A relativistic kinetic energy with a quartic potential in three dimensions

(a) A particle in three dimensions has H = √(p² + M²) + V with M = 1/2 and V = 2r⁴ (ħ = c = 1). Enclose its lowest energy E₀ with angular momentum ℓ = 3.
(b) As in (a), with M = 2.

Bounds are rounded outwards (lower ones down, upper ones up), and Kato's constant is rounded down. Gaps and percentages come from the rounded numbers as printed.

(a) Writing ψ = r³Yf(r), with Y a spherical harmonic, makes f a radial function in 9 dimensions, on which |p| acts as it does there. As e^(−t|p|) preserves positivity, Barta's |p| ≥ (|p|φ)/φ holds for φ > 0. On the Poisson kernel b(b² + r²)^(−5), and on its integral over b, |p| acts as −∂/∂b. By Cauchy–Schwarz, √(p² + M²) ≥ k|p| + M√(1 − k²) for 0 ≤ k ≤ 1.

Kato's inequality has the constant 9π/8 > 7/2 here, so |p| ≥ (7/2)/r. With k = 24/25 and U = V + (24/25)((7/2)/r),
  r(U − 124/25) = 2r⁵ − 124r/25 + 84/25 = (r − 4/5)²(2r³ + 16r²/5 + 96r/25 + 719/4625) + (729/185)(r − 614/675)² ≥ 0
so E₀ ≥ 124/25 + 7/50 = 51/10 = 5.1.

φ = (1 + r²)^(−4) gives |p| ≥ 8/(1 + r²). With k = 24/25 and U = V + (24/25)(8/(1 + r²)),
  (r² + 1)(U − 82/15) = 2r⁶ + 2r⁴ − 82r²/15 + 166/75 = (r² − 2/3)²(2r² + 467/102) + (3/34)(r² − 64/45)² ≥ 0
so E₀ ≥ 82/15 + 7/50 = 841/150 > 5.60.

φ = (1 + r²)^(−5) gives |p| ≥ (9 − r²)/(1 + r²). With k = 24/25 and U = V + (24/25)((9 − r²)/(1 + r²)),
  (r² + 1)(U − 141/25) = 2r⁶ + 2r⁴ − 33r²/5 + 3 = 2r²(r² − 3/4)² + 5(r² − 309/400)² + 519/32000 ≥ 0
so E₀ ≥ 141/25 + 7/50 = 289/50 = 5.78.

Upper bound. The state f = e^(−a²r²/2) has ⟨H⟩ ≤ √(9a²/2 + 1/4) + 99/(2a⁴), by concavity of the root. That is least near a = 2.48, and a = 5/2 gives E₀ ≤ √454/4 + 792/625 < 6.60.

So 5.78 ≤ E₀ ≤ 6.60, a gap of 14% of the height above M + min V (5.94). Numerically (uncertified) E₀ ≈ 6.443. On the same scale the lower bounds 5.10, 5.60 and 5.78 miss it by 23%, 14% and 11%, and the upper by 2.6%.

(b) Kato's inequality has the constant 9π/8 > 7/2 here, so |p| ≥ (7/2)/r. With k = 12/13 and U = V + (12/13)((7/2)/r),
  r(U − 24/5) = 2r⁵ − 24r/5 + 42/13 = (r − 5/6)²(2r³ + 10r²/3 + 25r/6 + 125/27) + 73r/3240 + 199/12636 ≥ 0
so E₀ ≥ 24/5 + 10/13 = 362/65 > 5.56.

φ = (1 + r²)^(−4) gives |p| ≥ 8/(1 + r²). With k = 12/13 and U = V + (12/13)(8/(1 + r²)),
  (r² + 1)(U − 622/117) = 2r⁶ + 2r⁴ − 622r²/117 + 242/117 = (r² − 2/3)²(2r² + 121/26) + r⁴/78 ≥ 0
so E₀ ≥ 622/117 + 10/13 = 712/117 > 6.08.

φ = (1 + r²)^(−5) gives |p| ≥ (9 − r²)/(1 + r²). With k = 12/13 and U = V + (12/13)((9 − r²)/(1 + r²)),
  (r² + 1)(U − 219/40) = 2r⁶ + 2r⁴ − 3327r²/520 + 1473/520 = (r² − 3/4)²(2r² + 322/65) + (3/65)(r² − 1)² ≥ 0
so E₀ ≥ 219/40 + 10/13 = 3247/520 > 6.24.

Upper bound. The state f = e^(−a²r²/2) has ⟨H⟩ ≤ √(9a²/2 + 4) + 99/(2a⁴), by concavity of the root. That is least near a = 2.51, and a = 5/2 gives E₀ ≤ √514/4 + 792/625 < 6.94.

So 6.24 ≤ E₀ ≤ 6.94, a gap of 15% of the height above M + min V (4.81). Numerically (uncertified) E₀ ≈ 6.808. On the same scale the lower bounds 5.56, 6.08 and 6.24 miss it by 26%, 15% and 12%, and the upper by 2.7%.